An acceptor in a spherical valence band under uniaxial strain

The Luttinger parameters are γ₁ = 1 and γ₂ = γ₃ = 0.1. With spin-3/2 matrices J, in effective atomic units, H = 0.625p² − 0.1(p·J)² + 0.05J_z² − 1/r. Enclose E, the lowest level with F_z = L_z + J_z = 5/2 and odd parity, in the 3D continuum.

Bounds are rounded outwards (lower ones down, upper ones up). Gaps and percentages come from the printed numbers.

The bands' inverse masses are 0.8 and 1.2. At p = 0 the states J_z = 3/2, 1/2, −1/2, −3/2 have energies 0.1125, 0.0125, 0.0125 and 0.1125, so the lowest edge is E₀ = 0.0125. The kinetic energy is ½p·Gp for a 12×12 matrix G, whose symmetric choice has eigenvalues 0.6 (×4), 1.1 (×6) and 1.5 (×2). The momenta commute, so 0.2iε_abc J_c can be added to G_ab for free, which makes them 0.8 (×10) and 2 (×2).

The kinetic energy is at least 0.4p², and the sector's lowest Coulomb level has n = 2, so E ≥ −1/(2·0.8·2²) + 0.0125 ≥ −0.14375. From above, the trial function r e^(−λr) with nℓ, m, spin = 2p, 1, 3/2 has ⟨H⟩ = 0.52λ² − 0.5λ + 0.1125, and λ = 0.48 gives E ≤ −0.00769.

To prove E ≥ ε, show that H − ε has no negative eigenvalue. For a share t of the kinetic energy, write H − ε = [t(p² + λ²)/2 − 1/r] + W. The bracket is diagonal in the Sturmians, which are Coulomb functions with the common exponent λ and ⟨1/r⟩ = 1. Its entries are tλn − 1, with n = radial nodes + ℓ + 1, so only the first few are negative. W is a sum of squares ‖Xψ‖². Projecting each Xψ on a few Sturmians can only lower it, and leaves a finite matrix (Bazley–Fox).

Take t = 0.79, λ = 0.58 and ε = −0.12038, so that W = ½p·(G − 0.79)p + diag(0.100002, 0.000002, 0.000002, 0.100002). Drop the last term, which is positive. Let c₁ to c₆ be ψ's coefficients on (nℓ, m, spin) = (2p, 1, 3/2), (3p, 1, 3/2), (4p, 1, 3/2), (4f, 3, −1/2), (4f, 2, 1/2), (4f, 1, 3/2). The bracket is nonnegative on all others, and on these it gives
  −0.0836c₁² + 0.3746c₂² + 0.8328c₃² + 0.8328c₄² + 0.8328c₅² + 0.8328c₆².
Projected on n ≤ 3, the term in p·(G − t)p adds
  0.1212(c₁ + 0.007979c₂ − 0.3112c₃ + (45√3/94)c₄ − (45√2/94)c₅ + (9√15/94)c₆)²
  + 0.002892(c₂ + (√10/5)c₃ − (4√3/25)c₄ + (4√2/25)c₅ − (4√15/125)c₆)²
  + 0.001450(c₃)²
  + 0.007830(c₄ − (4√6/27)c₅ + (4√5/45)c₆)²
  + 0.005639(c₅ − (4√30/175)c₆)²
  + 0.004648(c₆)².
The sum has the diagonal 0.0376, 0.377, 0.847, 0.924, 0.895, 0.855. Eliminating c₆ down to c₁ gives the pivots 0.855, 0.894, 0.917, 0.845, 0.377, 0.018. With no negative pivots, E ≥ −0.12038.

Now every square is projected on n ≤ N + 1 and ℓ ≤ max ℓ + 1. The upper bound is Rayleigh–Ritz's on n ≤ N, with its own λ, and both are checked in interval arithmetic.
N | max ℓ | functions | λ | t | lower | upper | gap/binding | seconds, given λ
2 | 1 | 1 | 0.4 | 0.77 | −0.053 | −0.007 | 1.2 | 0.1
3 | 2 | 2 | 0.35 | 0.79 | −0.0359 | −0.007 | 0.73 | 0.1
4 | 3 | 6 | 0.35 | 0.72 | −0.0317 | −0.02649 | 0.13 | 0.08
6 | 5 | 18 | 0.5 | 0.32 | −0.02799 | −0.027268 | 0.018 | 0.1
8 | 6 | 34 | 0.6 | 0.22 | −0.027451 | −0.027342 | 0.0027 | 0.1
11 | 7 | 74 | 0.6 | 0.22 | −0.027374 | −0.0273523 | 5.4e-4 | 0.2
15 | 8 | 122 | 0.8 | 0.12 | −0.0273563 | −0.02735396 | 5.9e-5 | 0.2
21 | 9 | 242 | 0.8 | 0.12 | −0.02735438 | −0.027354092 | 7.2e-6 | 0.4
29 | 11 | 442 | 1 | 0.079 | −0.027354125 | −0.027354102 | 5.8e-7 | 0.7
The binding energy obeys 0.039854102 ≤ E₀ − E ≤ 0.039854125, and relative gaps use its lower end. The earlier lower bounds fall short of the best upper one by 292% (heaviest mass) and 233% (the worked projection).

Keeping only the lowest angular momenta, at N = 15 and the same λ, with t searched afresh:
max ℓ | its weight in ψ at N = 29 (uncertified) | lower | upper
1 | 0.3946 | −0.058 | −0.007
3 | 0.6035 | −0.039 | −0.0272
5 | 0.0019 | −0.02751 | −0.027353

The best Ritz function's moments (uncertified), with the first trial's in brackets, are ⟨1/r⟩ ≈ 0.159 (0.240), ⟨r⟩ ≈ 9.54 (5.21), ⟨p²⟩ ≈ 0.191 (0.230), ⟨J_z⟩ ≈ 0.439 (1.50) and ⟨J_z²⟩ ≈ 1.04 (2.25).

Other levels, bounded the same way:
sector | level | lower | upper | level − E ≥ | ≤
F_z = 3/2, even | 1 | −0.407797 | −0.407767 | −0.380443 | −0.380412
F_z = 1/2, even | 1 | −0.505024 | −0.504992 | −0.477670 | −0.477637
F_z = 3/2, odd | 1 | −0.123292 | −0.123290 | −0.095938 | −0.095935

Varying the coefficient of J_z²:
coefficient of J_z² | E₀ | binding at least | at most
0 | 0 | 0.125682 | 0.125694
0.025 | 0.00625 | 0.078143 | 0.078145
0.05 | 0.0125 | 0.039854 | 0.039855
0.1 | 0.025 | 0.034091 | 0.034092
0.2 | 0.05 | 0.033767 | 0.033771